The hyperfine ground state of a donor with 23 nuclei

A spin 1/2, S₁, has H = Σ A S₁·I (model values, MHz) with 1 × ⁷⁵As (I = 3/2, A = 30), 4 × ²⁹Si (I = 1/2, A = 4), 6 × ²⁹Si (I = 1/2, A = 2) and 12 × ²⁹Si (I = 1/2, A = 1). Bound the lowest energy E₀.

Bounds are rounded outwards (lower ones down, upper ones up), term by term in the sums for δ. Errors come from the printed bounds.

E₀ is at least the sum of the minima of H's parts, and for spins a ≤ b a dot product lies between −a(b+1) and ab. Nucleus by nucleus, E₀ ≥ −30×(1/2)×(3/2 + 1) − 4×4×(1/2)×(1/2 + 1) − 6×2×(1/2)×(1/2 + 1) − 12×1×(1/2)×(1/2 + 1) = −67.5.

Call the groups' total spins S₂ to S₅. A star of bonds has no sign problem, so by Perron–Frobenius the ground state has each at its largest size, K = 3/2 for S₂, 4×1/2 = 2 for S₃, 6×1/2 = 3 for S₄ and 12×1/2 = 6 for S₅. Lieb–Mattis gives its total spin, S = |3/2 + 2 + 3 + 6 − 1/2| = 12. The collinear state gives E₀ ≤ −(1/2)×(30×3/2 + 4×2 + 2×3 + 1×6) = −32.5, and group by group E₀ ≥ −30×(1/2)×(3/2 + 1) − 4×(1/2)×(2 + 1) − 2×(1/2)×(3 + 1) − 1×(1/2)×(6 + 1) = −51.

Slice the couplings into nested layers, each with one coupling to a sum of spins S(…):
  26 S₁·S₂ ≥ −26×(1/2)×(3/2 + 1) = −32.5
  2 S₁·S(2,3) ≥ −2×(1/2)×(7/2 + 1) = −4.5
  S₁·S(2,3,4) ≥ −1×(1/2)×(13/2 + 1) = −3.75
  S₁·S(2,3,4,5) ≥ −1×(1/2)×(25/2 + 1) = −6.75
So E₀ ≥ −47.5.

For spin 1/2 and A > 0 the ground state has every group up and the central spin down, mixed with single flip-flops. Its energy is −ΣAK/2 − δ, where the secular equation reads δ = Σ A²K/(2ΣAK + 2δ − A). Here 2ΣAK = 130 and A²K = 30²×3/2 = 1350, 4²×2 = 32, 2²×3 = 12, 1²×6 = 6. The right side falls with δ, so upper and lower bounds alternate, starting from half the largest A:
  δ ≤ 15 gives δ ≥ 1350/130 + 32/156 + 12/158 + 6/159 ≥ 10.38 + 0.2 + 0.07 + 0.03 = 10.68
  δ ≥ 10.68 gives δ ≤ 1350/121.36 + 32/147.36 + 12/149.36 + 6/150.36 ≤ 11.13 + 0.22 + 0.09 + 0.04 = 11.48
  δ ≤ 11.48 gives δ ≥ 1350/122.96 + 32/148.96 + 12/150.96 + 6/151.96 ≥ 10.979 + 0.214 + 0.079 + 0.039 = 11.311
  δ ≥ 11.311 gives δ ≤ 1350/122.622 + 32/148.622 + 12/150.622 + 6/151.622 ≤ 11.01 + 0.216 + 0.08 + 0.04 = 11.346
So E₀ ≥ −(130/4 + 11.346) = −43.846, and E₀ ≤ −43.811.

From above, couple spins of sizes a and b to c (a ⊗ b → c), step by step. In a coupled state Sᵢ acts as gᵢS(X) (projection theorem), with g = 1 at first. Joining X to Y adds the energy G times the product S(X)·S(Y), where G = Σ A gᵢgⱼ over the bonds between them:
  Align S(3,4,5) to 11: g = 2/11 for spin 2, 3/11 for spin 3 and 6/11 for spin 6.
  S₁ with S₂, 1/2 ⊗ 3/2 → 1: product (2 − 0.75 − 3.75)/2 = −1.25, G = 30, energy −37.5; g scales by (0.75 − 1.25)/2 = −1/4 and 5/4.
  S(1,2) with S(3,4,5), 1 ⊗ 11 → 12: product (156 − 2 − 132)/2 = 11, G = 4×(−1/4)×(2/11) + 2×(−1/4)×(3/11) + 1×(−1/4)×(6/11) = −5/11, energy −5.
So E₀ ≤ −37.5 − 5 = −42.5, with S = 12.

Diagonalizing 5 states certifies −43.8389 ≤ E₀ ≤ −43.8388 MHz. Measured from the upper end, and relative to the 11.3388 that it gains below the collinear state, the errors are 209% for nuclei, 63% for groups, 32% for layers, 0.063% for δ's lower bound on E₀ and 12% for the coupled state. At total Sᶻ = 12, ⟨Sᶻ⟩ ≈ −0.345 for S₁, 1.348 for S₂, 1.998 for S₃, 2.999 for S₄ and 6.000 for S₅.